Weighted clusters for a Kitaev–Heisenberg-type model on the hyperoctagon lattice, K = (1, 1), J = 0.5

Spins 1/2 with Pauli matrices σ = (X, Y, Z) sit on the infinite hyperoctagon lattice (the cubic three-coordinated net (10,3)-a). Its 3D cell has twelve sites (A1 to A12), and A11(−1,0,1) is A11 shifted by (−1,0,1) cells. Each cell's 18 bonds form two symmetry classes:
class 1, K₁ = 1: x-bonds A1–A9, A4–A5, A6–A7, A8–A11(−1,0,1); y-bonds A1–A2, A3–A8, A5–A12(0,1,0), A7–A10; z-bonds A2–A6, A3–A4, A9–A12(0,0,1), A10–A11 (making chains)
class 2, K₂ = 1: x-bonds A2–A3, A10–A12; y-bonds A4–A6(−1,0,0), A9–A11(0,−1,1); z-bonds A1–A8(0,−1,0), A5–A7(−1,1,0) (making dimers)
H = Σ K σᵞᵢσᵞⱼ + J Σ σᵢ·σⱼ counts each bond once, with J = 0.5. Here γ is the bond's own axis. Bound the ground-state energy per site, e.

Bounds are rounded outwards (lower ones down, upper ones up). Unless stated otherwise, gaps and percentages come from the printed numbers.

Let k₁, k₂ be the means of ⟨σᵞσᵞ⟩ over each class and c₁, c₂ those of ⟨σ·σ⟩ over each class. Then e = k₁ + 0.5 k₂ + 0.5 c₁ + 0.25 c₂. A symmetry that permutes the bonds' axes permutes X, Y and Z with them, by a rotation that includes time reversal if the permutation is odd. One bond is diagonal in Bell states, with levels −2.5, −0.5, 1.5, 1.5. Term by term, e ≥ −(3/2) × 2.5 = −3.7500.

Any state bounds e from above. These repeat a unit along the given cell vectors, perhaps with commuting or disjoint gates on top, so that interval arithmetic can evaluate them on the infinite lattice.
optimized unit | repeated by | e ≤
24 unentangled spins | (1,1,−2) (1,0,0) (0,1,0) | −1.25 + 10⁻⁶
24 spins with 36 commuting gates exp(−iθSᶻSᶻ), one a bond, in local axes | (1,1,−2) (1,0,0) (0,1,0) | −1.7382
one 16-site and one 8-site cluster | (1,1,−2) (1,0,0) (0,1,0) | −1.6297
one 16-site and one 8-site cluster joined by five 4-site and two 2-site gates | (1,1,−2) (1,0,0) (0,1,0) | −1.7843

For Anderson's cluster bound, spread one cell's total couplings, 12 for k₁, 6 for k₂, 6 for c₁ and 3 for c₂, over the matching terms in a cluster, to make an operator W. Averaged over its symmetry copies, ⟨W⟩ = 12e in the ground state, so e ≥ λ/12 for its lowest eigenvalue λ. The weights can be tuned, and other terms added with weights that cancel over equivalent places, since neither changes that average. These are six of 42 clusters tried with tuned weights, each the best trade-off of bound and simplicity in its size range, except V, picked as a weaker contrast:
I, A1 with its three neighbours: A1, A8(0,−1,0), A2, A9
II, A1 with two of its three neighbours and four further sites: A1, A2, A9, A3, A11(0,−1,1), A6, A12(0,0,1)
III, A1 with its three neighbours and four further sites: A1, A8(0,−1,0), A2, A9, A3, A11(0,−1,1), A6, A12(0,0,1)
IV, A1 with its three neighbours and six further sites: A1, A8(0,−1,0), A2, A9, A3(0,−1,0), A11(−1,−1,1), A3, A11(0,−1,1), A6, A12(0,0,1)
V, a class-2 bond with its four neighbours and four further sites: A2, A3, A1, A4, A6, A8, A1(0,1,0), A4(1,0,0), A6(−1,0,0), A8(0,−1,0)
VI, A1 with its three neighbours and eight further sites: A1, A8(0,−1,0), A2, A9, A3(0,−1,0), A11(−1,−1,1), A3, A11(0,−1,1), A6, A12(0,0,1), A2(0,−1,0), A9(−1,0,0)

The table has certified lower bounds on e, with the number of free weights in brackets. The gap is from a row's best bound to the best trial state's energy, relative to that energy's magnitude, 1.7843.
cluster | sites | bonds by class | equal weights | tuned weights | added pair terms | added four-site terms | gap | seconds
I | 4 | 2+1 | −2.1008 | none free | −2.1008 (1) | none free | 18% | <0.1
II | 7 | 4+2 | −2.0639 | −2.0516 (2) | −1.9966 (13) | −1.9931 (31) | 12% | 0.4
III | 8 | 4+3 | −2.1056 | −2.0153 (4) | −1.9867 (23) | not run | 11% | 0.4
IV | 10 | 6+3 | −2.0370 | −1.9572 (6) | −1.9150 (33) | not run | 7.3% | 1
V | 10 | 4+5 | −2.2432 | −2.0454 (2) | −2.0152 (9) | not run | 13% | 0.7
VI | 12 | 6+5 | −2.1141 | −1.9551 (8) | −1.9127 (55) | not run | 7.2% | 14
On VI, tuned weights close 48% of the gap from −2.1141 and added pair terms 13%. The 8 sites of III beat the 10 of V by 0.0285.

Number the sites of IV from 1 to 10. Each row's terms share its weight evenly.
for | terms | equal weight | mean in a ground state of that W | tuned weight
k₁ | 1–3, 1–4 | 4 | −0.426 | 7.2
k₁ | 2–5, 2–6 | 4 | −0.621 | 2.4
k₁ | 3–9, 4–10 | 4 | −0.621 | 2.4
k₂ | 1–2 | 2 | −0.426 | 3.6
k₂ | 3–7, 4–8 | 4 | −0.621 | 2.4
c₁ | 1–3, 1–4 | 2 | −1.218 | 3.4
c₁ | 2–5, 2–6 | 2 | −1.796 | 1.3
c₁ | 3–9, 4–10 | 2 | −1.796 | 1.3
c₂ | 1–2 | 1 | −1.218 | 1.7
c₂ | 3–7, 4–8 | 2 | −1.796 | 1.3
Equal weights let c₁ be −1.796 on 3–9 but −1.218 on the equivalent 1–3. Tuning gives these two terms the weights 0.65 and 1.7, and both means become −1.534 in a mixture of the tuned W's lowest states. With these rounded weights, interval Cholesky factorization proves W ≥ −23.4854, so e ≥ −1.9572.

That optimum still tells apart operators that the lattice makes equivalent. Added terms equalize the sets (a), (b) and (c) in turn, each the best of up to four tried, using nine of the 27 further free weights.
set | added terms | mean just before its turn | weight
(a) | Z₁Z₅, Z₁Z₆ | 0.258 | −1.47
(a) | X₁X₇, Y₁Y₈ | 0.269 | −0.34
(a) | Z₂Z₄, Z₂Z₃ | 0.275 | 0.63
(a) | X₇X₉, Y₈Y₁₀ | 0.386 | 1.18
(b) | X₁X₆, Y₁Y₅ | 0.280 | −1.08
(b) | X₁X₈, Y₁Y₇ | 0.270 | −0.73
(b) | X₂X₄, Y₂Y₃ | 0.286 | 0.53
(b) | Z₇Z₉, Z₈Z₁₀ | 0.403 | 1.28
(c) | X₁X₅, Y₁Y₆ | 0.196 | −1.23
(c) | Z₁Z₇, Z₁Z₈ | 0.182 | −0.8
(c) | X₂X₃, Y₂Y₄ | 0.206 | 0.53
(c) | X₈X₁₀, Y₇Y₉ | 0.355 | 1.5
The ten earlier weights are now 7.55, 2.93, 1.52, 4, 2, 3.82, 0.27, 1.91, 1.34, 1.66. With this rounding, W ≥ −23.2743, so e ≥ −1.9396, a gain of 0.0176. With unrounded weights, the three steps bring 15.5%, 17.2% and 67.3% of the gain. The table's −1.9150 comes from a separate certificate, with all 33 free weights tuned to seven decimals.

The best lower bound is the table's entry for VI with added pair terms, whose certificate isn't printed. So −1.9127 ≤ e ≤ −1.7843, which is 0.5343 to 0.6627 below the unentangled state's −1.25. Diagonalizing 12 sites with periods (1,0,0) (0,1,0) (0,0,1) gives an uncertified −1.9261, which the lower bound rules out for the infinite lattice.
uncertified mean | optimum of cluster VI | best trial state | difference × coefficient in e
k₁ | −0.5223 | −0.4860 | 0.0363
k₂ | −0.5199 | −0.4834 | 0.0183
c₁ | −1.5061 | −1.4024 | 0.0519
c₂ | −1.5093 | −1.4218 | 0.0219
The last column adds up to 0.1284, which is cluster VI's gap.

Retuning cluster IV, without added terms, at other values of J gives these bounds, beside its uncertified means:
J | e ≥ | k₁ | k₂ | c₁ | c₂
−0.1 | −0.8800 | −0.55 | −0.55 | 0.42 | 0.42
0.1 | −1.0436 | −0.55 | −0.55 | −1.50 | −1.50
0.3 | −1.4981 | −0.54 | −0.54 | −1.52 | −1.52
0.7 | −2.4183 | −0.53 | −0.53 | −1.54 | −1.54
0.9 | −2.8805 | −0.53 | −0.53 | −1.54 | −1.54
1.3 | −3.8067 | −0.53 | −0.53 | −1.54 | −1.54
Used as a trial state at another J, the original ground state has energy e + (c₁ + 0.5 c₂)(J − 0.5), which can't be below that row's bound. Since e ≤ −1.7843, J = 1.3 gives c₁ + 0.5 c₂ ≥ (−3.8067 + 1.7843)/0.8 ≥ −2.528 and J = 0.1 gives c₁ + 0.5 c₂ ≤ (−1.0436 + 1.7843)/(−0.4) ≤ −1.851.